⁶⁸Ge in Elliott's model with pairing: Casimir bounds

⁶⁸Ge is modelled as twelve protons and 16 neutrons in the pf shell, a finite basis of ten oscillator orbitals, outside ⁴⁰Ca. In MeV,
H = −0.01 Q·Q − 0.4 P,
where Q = Σ √(16π/5) r²Y₂ is Elliott's quadrupole operator within the shell (oscillator length 1), and P is isovector pairing, which has the eigenvalue 10 on one fully coherent L = S = 0 pair. Bound the ground-state energy E.

After allowing for any numerical error, bounds are rounded outwards (lower ones down, upper ones up). Gaps come from the printed numbers.

E is at least the sum of the terms' separate minima, which group theory bounds. Q·Q = 4C − 3L(L + 1) ≤ 4C, with the SU(3) Casimir C = λ² + μ² + λμ + 3λ + 3μ. The orbital symmetry is a Young diagram of 28 boxes, with at most four columns (for the four spin–isospin states), the first two holding at least 16. Its greatest C comes from giving its rows to orbitals (n_z, n_x, n_y) in an extreme order, with λ = Σ(n_z − n_x) and μ = Σ(n_x − n_y). For [4 4 4 4 4 4 2 2],
4·(3,0,0) + 4·(2,1,0) + 4·(2,0,1) + 4·(1,2,0) + 4·(1,1,1) + 4·(0,3,0) + 2·(1,0,2) + 2·(0,2,1) = (38, 32, 14), so (λ, μ) = (6, 18) and C = 540.
Another order gives 4·(3,0,0) + 4·(2,1,0) + 4·(2,0,1) + 4·(1,2,0) + 4·(1,1,1) + 4·(1,0,2) + 2·(0,3,0) + 2·(0,2,1) = (40, 26, 18), so (λ, μ) = (14, 8) and C = 438.
The best eight of the 30 diagrams are:
diagram | quanta | (λ, μ) | C | −0.04 C
[4 4 4 4 4 4 2 2] | (38, 32, 14) | (6, 18) | 540 | −21.6
[4 4 4 4 4 4 2 1 1] | 4·(3,0,0) + 4·(2,1,0) + 4·(1,2,0) + 4·(2,0,1) + 4·(0,3,0) + 4·(1,1,1) + 2·(0,2,1) + (1,0,2) + (0,1,2) = (37, 33, 14) | (4, 19) | 522 | −20.88
[4 4 4 4 4 3 3 2] | 4·(3,0,0) + 4·(2,1,0) + 4·(1,2,0) + 4·(2,0,1) + 4·(0,3,0) + 3·(1,1,1) + 3·(0,2,1) + 2·(1,0,2) = (37, 33, 14) | (4, 19) | 522 | −20.88
[4 4 4 4 4 3 3 1 1] | 4·(3,0,0) + 4·(2,1,0) + 4·(1,2,0) + 4·(2,0,1) + 4·(0,3,0) + 3·(1,1,1) + 3·(0,2,1) + (1,0,2) + (0,1,2) = (36, 34, 14) | (2, 20) | 510 | −20.4
[4 4 4 4 4 3 2 2 1] | 4·(3,0,0) + 4·(2,1,0) + 4·(1,2,0) + 4·(2,0,1) + 4·(0,3,0) + 3·(1,1,1) + 2·(0,2,1) + 2·(1,0,2) + (0,1,2) = (37, 32, 15) | (5, 17) | 465 | −18.6
[4 4 4 4 3 3 3 3] | 4·(3,0,0) + 4·(2,1,0) + 4·(1,2,0) + 4·(0,3,0) + 3·(2,0,1) + 3·(1,1,1) + 3·(0,2,1) + 3·(1,0,2) = (36, 33, 15) | (3, 18) | 450 | −18
[4 4 4 4 3 3 3 2 1] | 4·(3,0,0) + 4·(2,1,0) + 4·(1,2,0) + 4·(0,3,0) + 3·(2,0,1) + 3·(1,1,1) + 3·(0,2,1) + 2·(1,0,2) + (0,1,2) = (35, 34, 15) | (1, 19) | 441 | −17.64
[4 4 4 4 4 4 1 1 1 1] | 4·(3,0,0) + 4·(2,1,0) + 4·(2,0,1) + 4·(1,2,0) + 4·(1,1,1) + 4·(0,3,0) + (1,0,2) + (0,2,1) + (0,1,2) + (0,0,3) = (37, 31, 16) | (6, 15) | 414 | −16.56

The SO(5) quasi-spin Casimir gives P = (28 − v)(18 − v)/8 + [t(t + 1) − T(T + 1)]/2, when v nucleons of isospin t are unpaired. For T ≥ 2, its greatest values are 60 at (v, t, T) = (0, 0, 2), 53 at (0, 0, 4), 50 at (2, 1, 2), 47 at (2, 1, 3) and 46 at (2, 0, 3). Together, E ≥ −21.6 − 0.4·60 = −45.6 MeV.

The density-matrix conditions DQG (⟨O†O⟩ ≥ 0 for O quadratic in the nucleon operators) and T1, T2 (⟨O†O + OO†⟩ ≥ 0 for cubic O), averaged over isospin with ⟨T²⟩ ≥ 6, treat the terms together. The caps Q·Q ≤ 2160 and P ≤ 60 can be added to them. Gaps to the best upper bound are shares of the quadrupole energy's cap, 21.6 MeV, and the relaxations' means are uncertified.
method | bound | gap | ⟨Q·Q⟩ | ⟨P⟩ | time
separate minima | ≥ −45.60 | 81% | – | – | –
DQG | ≥ −53.97 | 119% | 3089.23 | 57.68 | 0.2 s
DQG, caps | ≥ −45.60 | 81% | 2160.00 | 60.00 | 0.3 s
DQG, T1, T2 | ≥ −40.07 | 55% | 2180.17 | 45.65 | 30 s
DQG, T1, T2, caps | ≥ −40.06 | 55% | 2160.00 | 46.14 | 31 s
Hartree–Fock | ≤ −28.20 | – | 2020.17 | 20.00 | 0.4 s

The DQG optimum exceeds Q·Q's cap by 929.23. Adding one cap alone raises its bound to −45.61 for Q·Q, and the other changes nothing to these digits. With T1 and T2, the optimum exceeds Q·Q's cap by 20.17. Bounding only the mean of T² admits states of lower isospin, for which these caps needn't hold. In the best trial state, the terms fall short of their caps by 0.01·(2160 − 2020.17) ≈ 1.40 MeV (Q·Q) and 0.4·(60 − 20.00) ≈ 16.00 MeV (P). In all, −40.06 ≤ E ≤ −28.20 MeV, with the lower bound from the row for DQG, T1, T2 and caps, whose own certificate isn't printed.